Lehmann's bounds on three ¹A′ levels of BeHeH⁵⁺ (isosceles triangle with apex angle 90°, R = 2 bohr)

Two electrons move in the continuum around fixed nuclei: Be and He are each a distance R from H, at an angle of 90°, where R = 2. In atomic units Ĥ = h₁ + h₂ + 1/r₁₂, with h = −∇²/2 − 4/r_Be − 1/r_H − 2/r_He. Energies omit the nuclear repulsion, 2/2 + 4/2 + 8/2.8284 ≈ 5.828. The point group is Cs, with Be at (1.03, 0, 0), H at (−0.63, −1.11, 0) and He at (−1.74, 0.55, 0). In the sector ¹A′ (totally symmetric), the levels are E₀ ≤ E₁ ≤ …, with each multiplet counted once. Enclose the lowest few together.

Energy bounds are rounded outwards (lower ones and ρ down, upper ones up), and certified gaps are rounded up. Heights above E₀ and their percentages come from the printed bounds.

The states of h below −1.39 are counted by the eigenvalues above 1 of its Birman–Schwinger kernel. Expanding that in 1950 Sturmians, with a bound on the rest, shows that eigenvalue number 22 is at most 0.978, so there are only 21: 15×a′ + 6×a″. Gaussian orbitals |i⟩ approximate those, and 6×a′ + a″ more allow for correlation. Bounds on their residuals prove h ≥ Σ eᵢ|i⟩⟨i| − 1.39(1 − P), where P projects on all 28. These are the main ones used below, with their radius about the centre of charge, their mean inverse distance from each kind of centre (which shows where they sit) and their e:

orbital | √⟨r²⟩ | ⟨1/r_Be⟩ | ⟨1/r_H⟩ | ⟨1/r_He⟩ | e
1a′ | 1.11 | 4.01 | 0.50 | 0.35 | −9.233
2a′ | 1.69 | 0.49 | 0.67 | 1.57 | −4.079
3a′ | 1.51 | 0.78 | 0.86 | 0.94 | −3.566
4a′ | 1.53 | 0.98 | 0.51 | 0.46 | −3.204
5a′ | 2.1 | 1.05 | 0.38 | 0.29 | −2.941
6a′ | 1.8 | 0.68 | 1.01 | 0.52 | −2.616
7a′ | 2.3 | 0.50 | 0.57 | 0.50 | −2.051

Without repulsion a configuration has its bare energy, the sum of its e. A state with an electron outside P is only known to lie above −9.233 − 1.39 = −10.623, a ceiling on every bound from these orbitals. Bazley's projection restores part of the repulsion: by Cauchy–Schwarz, 1/r₁₂ is at least the operator that is (Q r₁₂ Q)⁻¹ on a set Q of configurations and 0 elsewhere, so that replacement lowers every level.

Alone in Q, a configuration is lifted by 1/⟨r₁₂⟩, which is less than its true ⟨1/r₁₂⟩, while the others stay at their bare energies. The lowest few are:

sector | configuration | bare | ⟨r₁₂⟩ | bare + 1/⟨r₁₂⟩ | ⟨1/r₁₂⟩
¹A′ | (1a′)² | −9.233 − 9.233 = −18.466 | 0.5459 | −16.63 | 2.50
¹A′ | 1a′ 2a′ | −9.233 − 4.079 = −13.312 | 2.452 | −12.90 | 0.488
¹A′ | 1a′ 3a′ | −9.233 − 3.566 = −12.799 | 1.850 | −12.26 | 0.781
¹A′ | 1a′ 4a′ | −9.233 − 3.204 = −12.437 | 1.339 | −11.69 | 1.02
¹A′ | 1a′ 5a′ | −9.233 − 2.941 = −12.174 | 1.373 | −11.45 | 1.02
¹A′ | 1a′ 6a′ | −9.233 − 2.616 = −11.849 | 2.080 | −11.37 | 0.690
¹A′ | 1a′ 7a′ | −9.233 − 2.051 = −11.284 | 2.460 | −10.88 | 0.501

That projection supplies a ρ ≤ Eₙ. Take the lowest n Ritz functions ψ of K correlated Gaussians, with upper bounds λ and residuals r = (Ĥ − λ)ψ. If their matrix of (Ĥ − x)(Ĥ − ρ) has k negative eigenvalues, then at least k levels lie between x and ρ, so Eₙ₋ₖ > x. That is Lehmann's bound. Even with half its kinetic energy, h is certified to stay above −19.7. So with T the electrons' kinetic energy and any s > 0, Ĥ + c ≥ (T + s)/2 for c = 39.4 + s/2. Dividing the product by Ĥ + c gives a weighted bound, in which (ρ + c)μ takes the place of ‖r‖² when x is near λ, for a certified μ ≥ 2⟨r|(T + s)⁻¹|r⟩. For comparison, "one by one" estimates the gap from applying that to single functions from the top down, each taking as its ρ the better of the result for the level above and Bazley's bound on it.

¹A′ has 21·22/2 (a′⊗a′) + 7·8/2 (a″⊗a″) = 259 configurations. With Q made from the lowest orbitals:

orbitals | size of Q | E₀ ≥ | E₁ ≥ | E₂ ≥ | E₃ ≥
1 | 1 | −16.635 | −13.312 | −12.799 | −12.437
2 | 3 | −16.632 | −12.903 | −12.799 | −12.437
3 | 6 | −16.617 | −12.898 | −12.437 | −12.180
4 | 10 | −16.612 | −12.895 | −12.179 | −12.174
6 | 16 | −16.581 | −12.894 | −12.177 | −11.849
9 | 31 | −16.573 | −12.891 | −12.161 | −11.673
13 | 61 | −16.564 | −12.890 | −12.144 | −11.651
21 | 141 | −16.552 | −12.889 | −12.139 | −11.642
24 | 181 | −16.525 | −12.888 | −12.137 | −11.633
28 | 259 | −16.340 | −12.886 | −12.107 | −11.599

Take n = 3, ρ = −11.599, s = 10 and c = 44.4. In brackets is each Ritz value's gap to its weighted lower bound, with both rounded outwards:

K | λ₀ | λ₁ | λ₂ | seconds
12 | −16.041 (8.223) | −12.709 (5.091) | −11.914 (4.708) | 0.3
24 | −16.066 (0.177) | −12.818 (2.256) | −12.018 (1.734) | 0.6
48 | −16.073 (0.037) | −12.835 (0.152) | −12.048 (0.797) | 1.6
96 | −16.0756 (0.0044) | −12.838 (0.027) | −12.053 (0.095) | 5.0
192 | −16.07580 (0.00041) | −12.8386 (0.0027) | −12.054 (0.012) | 17
384 | −16.075824 (0.000080) | −12.83865 (0.00046) | −12.0544 (0.0018) | 68

At K = 384, the certified gaps compare with the estimates from the matrix's diagonal alone:

level | ‖r‖²/(ρ − λ) | unweighted gap | μ(ρ + c)/(ρ − λ) | weighted gap | one by one
E₀ | 1.34/4.476824 ≈ 0.30 | 0.31 | 1.08×10⁻⁵·32.801/4.476824 ≈ 7.9×10⁻⁵ | 0.000080 | 0.00011
E₁ | 1.19/1.23965 ≈ 0.96 | 2.0 | 1.70×10⁻⁵·32.801/1.23965 ≈ 0.00045 | 0.00046 | 0.00070
E₂ | 1.26/0.4554 ≈ 2.8 | 1.8 | 2.39×10⁻⁵·32.801/0.4554 ≈ 0.0017 | 0.0018 | 0.0017

level | leading configurations (uncertified) | best enclosure | height above E₀
E₀ | (1a′)² 98% | [−16.075904, −16.075824] | —
E₁ | 1a′ 2a′ 94% | [−12.83911, −12.83865] | [3.236714, 3.237254] (±0.0083%)
E₂ | 1a′ 3a′ 87%, 1a′ 6a′ 7% | [−12.0562, −12.0544] | [4.019624, 4.021504] (±0.023%)